H in a harmonic wire: bounding the mean square radius from both sides by a moment bootstrap

An electron moves at distance r from a charge 1 fixed at the origin, and at distance ρ from the z axis. A harmonic trap centred on the origin has frequency 0 along z and 15 across. E is the ground-state energy. In atomic units
  H = −∇²/2 + V, with V = 225ρ²/2 − 1/r.
Take it as known from a trial state that E ≤ 12.45758. The trial state's other means are not bounds, however. The task is to bound the mean square radius in the exact state, without a basis set.

The configurations are 0 ≤ ρ ≤ r. The lowest state is unique and has no nodes, so it is a function of r and ρ. With Δ = ∇²,
  |∇r|² = 1, |∇ρ|² = 1, ∇r·∇ρ = ρ/r, Δr = 2/r, Δρ = 1/ρ.
The quantity to bound is the mean of O = r². In the trial state, which comes from a large variational calculation, this mean is about 0.257 (computed).

Let ψ be the lowest state, ⟨X⟩ the mean of X with weight |ψ|², and g = ∇ ln ψ. For any function f, ⟨f(H − E)⟩ = 0, which after integrating by parts reads
  ⟨f|g|²/2 + f(V − E) − Δf/4⟩ = 0.
For any vector field Y, integrating by parts gives
  ⟨Y·g + div Y/2⟩ = 0,
where div(h∇v) = ∇h·∇v + hΔv. Here Y and ∇f must stay bounded near the charges, have no jumps, and grow at most like a power, so that no boundary term is left. The bootstrap keeps a few of these identities, forgets that they come from a wave function, and allows any probability distribution of the configuration and of g that satisfies them. The bound is the most extreme mean of any allowed distribution. An identity that this distribution already satisfies can't improve it alone. One that it violates may not either, if other distributions tie with it. To prove a bound, add the identities with multipliers, so that f and Y become sums, and κ multiplies the virial theorem, ⟨|g|²/2 − V′/2⟩ = 0, where V′ is the derivative of V with respect to a dilation, which multiplies each term by its degree in length. Completing the square in g gives
  ⟨f(V − E) − κV′/2 − Δf/4 + div Y/2 − |Y|²/(2(f + κ))⟩ ≤ 0, provided that f ≥ 0 and f + κ ≥ 0.
As f ≥ 0, this stays true with E raised to 12.45758. Call the function in these brackets U. Then if O + U ≥ C everywhere, ⟨O⟩ ≥ C, and if O − U ≤ C everywhere, ⟨O⟩ ≤ C. “Proved” means that this was verified rigorously for all configurations by Bernstein subdivision. Proved bounds are rounded outwards. Limits are for ε → 0⁺, and a vanishing probability can still add to a mean that is large there. The distributions are rounded, so they meet even the kept identities only to within about 3% of their terms.

Each round scans a list of 17 simple identities for single additions, taking each f with its matching Y. It also looks for groups, by adding all the identities up to some degree and, if they gain, dropping the least useful in turn. It sets aside additions that gain too little, are numerically doubtful, or would bring more than 6 new identities or 14 in all. Of the rest it keeps the one with the largest estimate of ln(old gap/new gap)/(n + 1), even if another has a better bound. Here n is the number of identities added, and the gap is to the trial state's mean of O. Any other additions shown are picked afterwards, and only if their bounds are worse and don't nearly tie. The tests on the distributions also come afterwards, and play no part in the choice.

First the lower bound. Start with (1) and (2):
  (1) f = 1: ⟨|g|²⟩/2 + 225⟨ρ²⟩/2 − ⟨1/r⟩ − E = 0.
  (2) Y = ∇r: ⟨∇r·g⟩ + ⟨1/r⟩ = 0.
With f = 0.002 and Y = 0.01∇r, ⟨O⟩ ≥ 0.02 is proved.

Round 1. Some of the candidate identities:
  (3) Y = ρ∇ρ: ⟨ρ∇ρ·g⟩ + 1 = 0.
  (4) f = r: ⟨r|g|²⟩/2 − ⟨1/r⟩/2 − 1 + 225⟨rρ²⟩/2 − E⟨r⟩ = 0.
  (5) Y = r∇r: ⟨r∇r·g⟩ + 3/2 = 0.
  (6) f = ρ²: ⟨ρ²|g|²⟩/2 − 1 − ⟨ρ²/r⟩ + 225⟨ρ⁴⟩/2 − E⟨ρ²⟩ = 0.
  (7) Y = ρ²∇r: ⟨ρ²∇r·g⟩ + 2⟨ρ²/r⟩ = 0.
  (8) The virial theorem, from ⟨[H, G]⟩ = 0 for the generator G of dilations: ⟨|g|²⟩/2 − ⟨1/r⟩/2 − 225⟨ρ²⟩/2 = 0.
Adding identities to those kept so far would give (computed):
  (3), (4) and (5): ⟨O⟩ ≥ 0.122
  (3): ⟨O⟩ ≥ 0.037
  (6) and (7): no gain (meaning under about 1% of what is left to gain)
  (8): ⟨O⟩ ≥ 0.058
Keep (3), (4) and (5). Leaving one of them out would give, for example (computed):
  (3) and (4) alone: ⟨O⟩ ≥ 0.037
  (4) and (5) alone: ⟨O⟩ ≥ 0.061
With f = 0.057 and Y = (0.058 + 0.3r)∇r + 0.52ρ∇ρ, ⟨O⟩ ≥ 0.119 is proved.

Round 2. Some of the candidate identities:
  (9) f = r²: ⟨r²|g|²⟩/2 − 3/2 − ⟨r⟩ + 225⟨r²ρ²⟩/2 − E⟨r²⟩ = 0.
  (10) Y = r²∇r: ⟨r²∇r·g⟩ + 2⟨r⟩ = 0.
Adding identities to those kept so far would give (computed):
  (8): ⟨O⟩ ≥ 0.134
  (9) and (10): ⟨O⟩ ≥ 0.164
  (7): no gain
Keep (9) and (10). Leaving one of them out would give, for example (computed):
  (9) alone: ⟨O⟩ ≥ 0.154
With f = 0.1887 − 0.08r + 0.04r² and Y = (0.156 + 0.6r − 0.2r²)∇r + 1.7ρ∇ρ, ⟨O⟩ ≥ 0.16 is proved.
The allowed distribution with the smallest ⟨O⟩ is about this one (computed), which no wave function has:
  probability 0.585 at r = 0.186, ρ = 0.186 (perpendicular to the axis), with g = −1.49∇r − 1.8∇ρ
  probability 0.3 at r = 0.58, ρ = 0.04 (at 4° to the axis), with g = −2.8∇r − 0.44∇ρ
  probability 0.11 at r = 0.58, ρ = 0.58 (perpendicular to the axis), with g = −2.8∇r − 6.33∇ρ
  probability 0.005 at r = 0.6, ρ = 0.5 (at 56° to the axis), with g = −2.86∇r − 5.48∇ρ
  probability 0.051ε at r = ε, ρ = 0 (at the origin, along the axis), with g = −0.827∇r
  probability 0.0045ε² at r = 1/ε, ρ = 0 (far away, along the axis), with g = 5∇r

Round 3. Some of the candidate identities, tested on this distribution with E = 12.45758:
  (6) as above.
    Here the left side is 1.69 − 1.00 − 0.18 + 1.51 − 0.73 ≈ 1.29.
  (7) as above.
    Here the left side is −0.415 + 0.351 ≈ −0.064.
  (11) Y = rρ∇ρ: ⟨rρ∇ρ·g⟩ + ⟨r⟩ + ⟨ρ²/r⟩/2 = 0.
    Here the left side is −0.421 + 0.350 + 0.088 ≈ 0.017.
  (12) Y = ρ³∇ρ: ⟨ρ³∇ρ·g⟩ + 2⟨ρ²⟩ = 0.
    Here the left side is −0.213 + 0.118 ≈ −0.095.
  (13) Y = rρ²∇r: ⟨rρ²∇r·g⟩ + 5⟨ρ²⟩/2 = 0.
    Here the left side is −0.215 + 0.147 ≈ −0.068.
  (8) as above.
    Here the left side is 9.14 − 1.96 − 6.63 ≈ 0.55.
  (14) f = rρ²: ⟨rρ²|g|²⟩/2 − ⟨r⟩ − 3⟨ρ²/r⟩/2 − ⟨ρ²⟩ + 225⟨rρ⁴⟩/2 − E⟨rρ²⟩ = 0.
    Here the left side is 0.940 − 0.350 − 0.263 − 0.059 + 0.848 − 0.327 ≈ 0.789.
  (15) f = r³: ⟨r³|g|²⟩/2 − 3⟨r⟩ − ⟨r²⟩ + 225⟨r³ρ²⟩/2 − E⟨r³⟩ = 0.
    Here the left side tends to +∞.
  (16) Y = r³∇r: ⟨r³∇r·g⟩ + 5⟨r²⟩/2 = 0.
    Here the left side tends to +∞.
Adding identities to those kept so far would give (computed):
  (8): ⟨O⟩ ≥ 0.166
  (13) and (14): no gain
  (6), (7), (8), (11), (12) and (13): ⟨O⟩ ≥ 0.196
  (15) and (16): no gain
  (11): no gain
Keep (6), (7), (8), (11), (12) and (13). Leaving one of them out would give, for example (computed):
  (6), (7), (11), (12) and (13) alone: ⟨O⟩ ≥ 0.179
  (6), (7), (8), (11) and (12) alone: ⟨O⟩ ≥ 0.185
With f = 0.0006 + 0.17r + 0.06r² + 2ρ², Y = (0.17 + 0.74r − 0.02r² + 0.6ρ² + 7rρ²)∇r + (1.44ρ + 3rρ + 23ρ³)∇ρ and κ = 0.16, ⟨O⟩ ≥ 0.194 is proved.
One more round was tried, but did not end in a better proved bound.

Now the upper bound. Start with (1) and (2).
No bound is found with these alone, so the search first adds (3), (9), (10) and (17):
  (17) Y = r²ρ∇ρ: ⟨r²ρ∇ρ·g⟩ + ⟨r²⟩ + ⟨ρ²⟩ = 0.
With f = 0.0202 + 0.437r² and Y = (0.03 + 0.22r²)∇r + (0.5ρ + 6.5r²ρ)∇ρ, ⟨O⟩ ≤ 0.411 is proved.

Round 1. Adding identities to those kept so far would give (computed):
  (4), (5) and (8): ⟨O⟩ ≤ 0.267
  (5): ⟨O⟩ ≤ 0.321
  (8): ⟨O⟩ ≤ 0.349
Keep (4), (5) and (8). Leaving one of them out would give, for example (computed):
  (4) and (5) alone: ⟨O⟩ ≤ 0.320
  (4) and (8) alone: ⟨O⟩ ≤ 0.337
With f = 0.052r + 0.6322r², Y = (0.0475 + 0.33r + 0.852r²)∇r + (0.282ρ + 9.45r²ρ)∇ρ and κ = 0.043, ⟨O⟩ ≤ 0.2675 is proved.
The allowed distribution with the largest ⟨O⟩ is about this one (computed), which no wave function has:
  probability 0.493 at r = 0.229, ρ = 0.229 (perpendicular to the axis), with g = −1.9∇r − 2.02∇ρ
  probability 0.44 at r = 0.63, ρ = 0.02 (at 2° to the axis), with g = −1.82∇r − 0.25∇ρ
  probability 0.067 at r = 0.74, ρ = 0.74 (perpendicular to the axis), with g = −1.8∇r − 9.44∇ρ
  probability 0.54ε at r = ε, ρ = 0 (at the origin, along the axis), with g = −1.1∇r
  probability 0.034ε² at r = 1/ε, ρ = 0 (far away, along the axis), with g = −1.35∇r

Round 2. Some of the candidate identities, tested on this distribution with E = 12.45758:
  (7) as above.
    Here the left side is −0.514 + 0.326 ≈ −0.188.
  (12) as above.
    Here the left side is −0.328 + 0.125 ≈ −0.203.
  (13) as above.
    Here the left side is −0.329 + 0.157 ≈ −0.172.
  (14) as above.
    Here the left side is 1.76 − 0.44 − 0.24 − 0.06 + 1.71 − 0.41 ≈ 2.32.
  (11) as above.
    Here the left side is −0.515 + 0.440 + 0.081 ≈ 0.006.
Adding identities to those kept so far would give (computed):
  (7), (12) and (13): ⟨O⟩ ≤ 0.2644
  (13) and (14): ⟨O⟩ ≤ 0.2671
  (7): no gain
  (11): ⟨O⟩ ≤ 0.2670
Keep (7), (12) and (13). Leaving one of them out would give, for example (computed):
  (7) and (12) alone: ⟨O⟩ ≤ 0.2657
  (7) and (13) alone: ⟨O⟩ ≤ 0.2661
With f = 0.00575 + 0.058r + 0.62078r², Y = (0.0563 + 0.28r + 0.846r² + 0.14ρ² + 0.5rρ²)∇r + (0.415ρ + 9.31r²ρ − 0.6ρ³)∇ρ and κ = 0.043, ⟨O⟩ ≤ 0.2648 is proved.
One more round was tried, but did not end in a better proved bound.

Together, 0.194 ≤ ⟨O⟩ ≤ 0.2648.